Magnetization steps of spins 1/2 on a tube of 3 stacked squares

All 12 sites have spin s = 1/2. H = Σ J Sᵢ·Sⱼ over 20 bonds:
J = 1 on 1–2, 1–4, 1–5, 2–3, 2–6, 3–4, 3–7, 4–8, 5–6, 5–8, 5–9, 6–7, 6–10, 7–8, 7–11, 8–12, 9–10, 9–12, 10–11, 11–12
Bound the lowest energy E(S) of each total spin. With M the total Sᶻ, which M are provably the ground state's in H − hM?

Bounds on E(S) are rounded outwards (lower ones down, upper ones up). Gaps, steps and percentages come from the printed numbers.

The polarized state has E(6) = 20×0.25 = 5. A magnon Σ uᵢS⁻ᵢ lowers this by ε if εuᵢ = Σⱼ J sⱼ(uᵢ − uⱼ). Here Σⱼ J sⱼ is 1.5 on {1,2,3,4,9,10,11,12} and 2 on {5,6,7,8}, which leads to ε(ε − 1/2)(ε − 1)²(ε − 3/2)³(ε − 2)(ε − 5/2)³(ε − 7/2) = 0. The largest ε is 3.5. Magnons are bosons whose hard cores and SᶻSᶻ repulsion (J > 0) only raise the energy, so E(6 − k) ≥ 5 − 3.5k, and ε is the saturation field. A mode with this ε has u = 2 on {6,8}, 1 on {1,3,9,11}, −1 on {2,4,10,12} and −2 on {5,7}.

For S = 2, split H − 2M into solvable pieces and their symmetry images, whose minima add up to a lower bound. S(A) sums the spins on the sites A, and a ⊗ b → c gives the sizes of two spins and of their sum. M′ is a piece's own M:
  0.5 S(1,3)·S(2,4) − M′ is least at 1 ⊗ 1 → 1: 0.5×(−1) − 1×1 = −1.5; likewise S(9,11)·S(10,12)
  0.5 S(1,6)·S(2,5) − 0.5M′ is least at 1 ⊗ 1 → 0: 0.5×(−2) − 0.5×0 = −1 [8 images]
Bonds in several pieces get their full J: 2×0.5 = 1 on 1–2, 1–5, 5–6 (and bonds equivalent by symmetry). The pieces' fields total 1 + 2×0.5 = 2 on 1, 2, 3, 4, 9, 10, 11, 12; 4×0.5 = 2 on 5, 6, 7, 8. The sum is −2×1.5 − 8×1 = −11, so at M = S, E(S) ≥ −11 + 2S.

A moment bound minimizes ⟨H⟩ requiring only ⟨O†O⟩ ≥ 0 for spin polynomials O of a given degree (at degree 3, scalars and vectors on connected sites), and that S² acts as S(S+1) in the moments used. From degree 2 it also uses two facts about a sector's lowest state: ⟨[H, Sᵢ·Sⱼ×Sₖ]⟩ = 0, and ⟨[O, [H, O]]⟩ ≥ 0 for O = Σ c Sᵢ·Sⱼ. At S = 2 the sizes are 10 (<0.1 s), 140 (0.2 s) and 553 (0.8 s) moments. Certified bounds on E(S), with the pieces retuned for each S:
S | multiplets | magnons ≥ | pieces ≥ | degree 1 ≥ | degree 2 ≥ | degree 3 ≥ | trial ≤
5 | 11 | 1.500 | 1.500 | −6.876 | 1.499 | 1.499 | 1.500
4 | 54 | −2.000 | −2.000 | −9.596 | −1.490 | −1.437 | −1.428
3 | 154 | −5.500 | −5.000 | −11.763 | −3.921 | −3.851 | −3.817
2 | 275 | −9.000 | −7.000 | −13.383 | −5.742 | −5.687 | −5.639
1 | 297 | −12.500 | −8.000 | −14.462 | −6.956 | −6.912 | −6.871
0 | 132 | −16.000 | −8.000 | −15.001 | −7.557 | −7.534 | −7.530

Relative to the spectrum's width, about 5 + 7.53 = 12.53, the worst gaps to the trial energies are 68% for magnons (at S = 0), 11% for pieces (at S = 2), 67% for degree 1 (at S = 5), 0.83% for degree 2 (at S = 3) and 0.38% for degree 3 (at S = 2).

M = S is lowest wherever its trial energy − hS is below the lower bound − hS′ of every other spin S′. That proves these steps below saturation:
  M = 0 between h = 0 and −6.912 + 7.53 = 0.618
  M = 1 between h = −6.871 + 7.534 = 0.663 and −5.687 + 6.871 = 1.184
  M = 2 between h = −5.639 + 6.912 = 1.273 and −3.851 + 5.639 = 1.788
  M = 3 between h = −3.817 + 5.687 = 1.87 and −1.437 + 3.817 = 2.38
  M = 4 between h = −1.428 + 3.851 = 2.423 and 1.5 + 1.428 = 2.928
  M = 5 between h = 1.5 + 1.437 = 2.937 and 5 − 1.5 = 3.5
The widest of these, at M = 0, spans 18% of the saturation field. The graph is bipartite, so Lieb–Mattis gives S = 0 at h = 0 without any numerics.